Six pairs in 12 levels of a Dirac cone, with a coupling of finite range in energy

A grain has 12 twofold levels at ε₁, …, ε₁₂ = 0, 0.5, 1.1, 1.8, 2.6, 3.8, 7.2, 8.4, 9.2, 9.9, 10.5, 11. With b_i† creating a pair in level i and n_i = b_i†b_i = 0 or 1, H = Σ 2ε_i n_i − Σ G_ij b_i†b_j, where G_ij = 0.6 for |i − j| ≤ 3 and 0 beyond. Bound the lowest energy E of 12 electrons that are all paired (924 states).

Bounds are rounded outwards (lower ones down, upper ones up). Gaps come from the printed numbers.

The best single filling of six levels gives E ≤ 19.6 − 3.6 = 16. Second-order perturbation theory lowers that by 0.6²/6.8 + 0.6²/9.2 + 0.6²/9.2 + 0.6²/10.8 + … (6 terms) ≈ 0.229, to 15.771, which the bounds below show to be over E. ⟨H⟩ is linear in the positive matrix P_ij = ⟨b_i†b_j⟩ of trace 6, and a single pair's energies are ≥ −1.42, 0.46, 1.68, 3.12, …, so E ≥ 6·(−1.42) = −8.52. Yang's cap of 6·7/12 = 7/2 on P's eigenvalues gives E ≥ (7/2)·(−1.42) + (5/2)·0.46 ≥ −3.82.

Projected BCS gives E ≤ 15.7397 and diagonalization gives E ≤ 15.7143, a gain of 0.2857 on the single filling, and gaps are shares of that. Minimizing ⟨H⟩ under more and more conditions that every state obeys (⪰ 0 marks a Gram matrix) gives lower bounds:
(1) P ⪰ 0, ⟨n_i⟩ ≤ 1 and Σ⟨n_i⟩ = 6 (78 moments, 20 ms): E ≥ 1.0245, gap 5142%. This optimum has |P(1,2)| = 1.00, above √((1 − ⟨n₁⟩)(1 − ⟨n₂⟩)) = √((1 − 1.00)(1 − 1.00)), which (2) forbids.
(2) Holes, ⟨b_i b_j†⟩ ⪰ 0 (78 moments, 20 ms): E ≥ 15.7078, gap 2.3%.
(3) Positive density matrices for all 66 sets of two levels (144 moments, 0.1 s): E ≥ 15.7078, no gain to these digits.
(4) ⟨n_i n_j⟩ ⪰ 0 and Σ_j ⟨n_i n_j⟩ = 6⟨n_i⟩ (144 moments, 0.1 s): E ≥ 15.7078, no gain to these digits.
(5) The 24 matrices ⟨m b_i†b_j + (1 − m) b_j b_i†⟩ ⪰ 0, with m = n_k or 1 − n_k and i, j ≠ k (144 moments, 0.2 s): E ≥ 15.7103, gap 1.4%.
(6) Both halves of (5) separately, with Σ_(k≠i,j) ⟨n_k b_i†b_j⟩ = 5 P_ij for i ≠ j (804 moments, 0.6 s): E ≥ 15.7116, gap 0.95%.
At (5), dropping (2) gives 15.7100, (3) gives 15.7078 and (4) gives 15.7101.

Some of the moments at some of these optima (uncertified), beside the trial states':
optimum | (1) | (2) | (4) | (6) | projected BCS | diagonalization
⟨n₁⟩ | 1.00 | 1.00 | 1.00 | 1.00 | 1.00 | 1.00
⟨n₃⟩ | 1.00 | 1.00 | 1.00 | 1.00 | 1.00 | 1.00
⟨n₄⟩ | 1.00 | 0.99 | 0.99 | 1.00 | 1.00 | 1.00
⟨n₅⟩ | 1.00 | 0.99 | 0.99 | 0.99 | 0.99 | 0.99
⟨n₆⟩ | 0.94 | 0.97 | 0.97 | 0.98 | 0.98 | 0.98
⟨n₇⟩ | 0.05 | 0.03 | 0.03 | 0.02 | 0.02 | 0.02
⟨n₈⟩ | 0.01 | 0.01 | 0.01 | 0.01 | 0.01 | 0.01
⟨n₉⟩ | 0.004 | 0.01 | 0.01 | 0.005 | 0.004 | 0.005
⟨n₁₀⟩ | 0.0003 | 0.0003 | 0.0003 | 0.0003 | 0.0003 | 0.0003
P(6,1) | 0.97 | 0.0006 | 0.0006 | 0.0006 | 0.0005 | 0.0005
P(6,5) | 0.97 | 0.02 | 0.02 | 0.02 | 0.02 | 0.01
P(6,7) | 0.21 | 0.12 | 0.12 | 0.11 | 0.12 | 0.11
P(6,8) | 0.12 | 0.08 | 0.08 | 0.08 | 0.08 | 0.08
P(6,12) | 0.003 | 0.004 | 0.004 | 0.004 | 0.003 | 0.004
P's top eigenvalue | 6.00 | 1.05 | 1.05 | 1.04 | 1.04 | 1.04

In all, E is 15.7116 to 15.7143, with the lower bound from step (6), whose own certificate isn't printed. Other sectors are bounded by separate runs of step (6) and of the trial states. A single electron added to level 7 blocks it and brings ε = 7.2, for an energy of 23.0853 to 23.0854, while 6 pairs have 15.7116 to 15.7143 and 7 have 29.1929 to 29.1982. The first minus the mean of the other two, an odd–even difference, is 0.6290 to 0.6332, so an unpaired electron in this level costs energy.